A moment hierarchy for spins 1/2 on a gyroelongated pentagonal cupola

All 25 sites have spin s = 1/2. H = Σ J Sᵢ·Sⱼ over 55 bonds:
J = 1 on the path 1–2–…–20, the path 21–22–…–25, 1–10, 1–11, 1–12, 1–21, 2–12, 2–13, 2–21, 3–13, 3–14, 3–22, 4–14, 4–15, 4–22, 5–15, 5–16, 5–23, 6–16, 6–17, 6–23, 7–17, 7–18, 7–24, 8–18, 8–19, 8–24, 9–19, 9–20, 9–25, 10–20, 10–25, 11–20, 21–25
It has 3.4×10⁷ states and 10 site symmetries. Enclose its ground-state energy E₀.

Bounds are rounded outwards (lower ones down, upper ones up). Gaps and percentages come from the printed bounds.

Luttinger–Tisza. As a matrix, J + diag(μ) ⪰ 0 for μ = 2.44 on {1…10}, 1.85 on {11,13,15,17,19}, 2.46 on {12,14,16,18,20} and 2.9 on {21…25}. Then H + ½Σ μSᵢ² is a sum of squares, and E₀ ≥ −½Σ μ s(s+1) = −½(10×2.44×0.75 + 5×1.85×0.75 + 5×2.46×0.75 + 5×2.9×0.75) ≥ −22.669. With s² instead, unentangled states have ⟨H⟩ ≥ −7.557.

Or split H into solvable pieces and their symmetry images, and add up the minima. S(A) sums the spins on the sites A:
  0.5 S₂₁·S(1,2,22,25) ≥ −0.5×(1/2)×(2 + 1) = −0.75 [5 images]
  0.5 S₁·S(2,10,21) ≥ −0.5×(1/2)×(3/2 + 1) = −0.625 [10 images]
  0.5 S(1,11,12)² ≥ 0.5×(1/2)×(3/2) = 0.375 [10 images]
Pairs in several pieces get their full J: 2×0.5 = 1 on 1–2, 1–10, 1–21, 21–22 (and pairs equivalent by symmetry). Subtract the squares' s(s+1) terms, 15×0.75 = 11.25. So E₀ ≥ −5×0.75 − 10×0.625 + 10×0.375 − 11.25 = −17.5. Luttinger–Tisza's optimum would make 0.5 S(1,11,12)² ≈ 0.02, below its minimum.

Singlets on 1–21, 2–12, 3–22, 4–15, 5–23, 6–16, 7–24, 8–19, 9–25, 10–20, 13–14, 17–18 give E₀ ≤ −12×0.75 = −9.

Matrix-product states of spin 1/2 keeping 10, 30, 100 and 300 multiplets (13 s) certify E₀ ≤ −12.244, −12.489, −12.564 and −12.571. From below, minimize ⟨H⟩ over moments that obey ⟨O†O⟩ ≥ 0 for O in a growing span of operators, and two commutator conditions that any ground state meets. Quadratics are Sᵢ·Sⱼ, Sᵢ×Sⱼ and the symmetric traceless tensors SᵢᵃSⱼᵇ. Gaps are relative to the best trial energy, −12.571:
  the identity and the 25 spins, which is Luttinger–Tisza with the best μ (37 moments, <0.1 s): E₀ ≥ −22.592, gap 80%
  + quadratics on the 55 bonds (450 moments, 0.3 s): E₀ ≥ −14.189, gap 13%
  + ⟨[H, Sᵢ·Sⱼ×Sₖ]⟩ = 0 on connected sites, where it needs no new moments (450 moments, 0.4 s): E₀ ≥ −14.188, gap 13%
  + ⟨[O†, [H, O]]⟩ ≥ 0 on bonds (456 moments, 0.4 s): E₀ ≥ −13.947, gap 11%
So −0.5579 ≤ E₀/25 ≤ −0.5028. Entanglement gains at least −7.557 + 12.571 = 5.014, and the enclosure's width, 1.376, is 27% of that.

The quadratics gain 8.403 in reaching −14.189. That bound barely changes without Sᵢ·Sⱼ, falls to −15.532 (16% of the gain lost) without Sᵢ×Sⱼ and barely changes without the tensors.

Uncertified mean ⟨Sᵢ·Sⱼ⟩ in the last relaxation (trial state in brackets), for 80 of the 300 pairs:
  distance 1: −0.136 (−0.025) on 5 pairs like 1–2, −0.424 (−0.500) on 5 pairs like 1–10, −0.123 (−0.061) on 10 pairs like 1–11, −0.196 (−0.168) on 10 pairs like 1–12, −0.259 (−0.255) on 10 pairs like 1–21, −0.360 (−0.362) on 10 pairs like 11–12, −0.355 (−0.297) on 5 pairs like 21–22
  distance 2: −0.023 (0.008) on 10 pairs like 1–3
  distance 3: 0.008 (−0.030) on 5 pairs like 1–4
  distance 4: −0.048 (0.017) on 10 pairs like 1–5
The pieces' gap of 39% arises as the trial state's unrounded correlations give 0.5 S₂₁·S(1,2,22,25) ≈ −0.55 against −0.75, 0.5 S₁·S(2,10,21) ≈ −0.39 against −0.625 and 0.5 S(1,11,12)² ≈ 0.53 against 0.375.

With ⟨H⟩ at most the trial energy, quadratics and commutators certify that in any ground state ⟨Sᵢ·Sⱼ⟩, averaged over the 5 pairs like 1–2, is in [−0.63, 0.248], which leaves its sign open. Likewise S(S+1) ≤ 25, so the total spin is at most 9/2.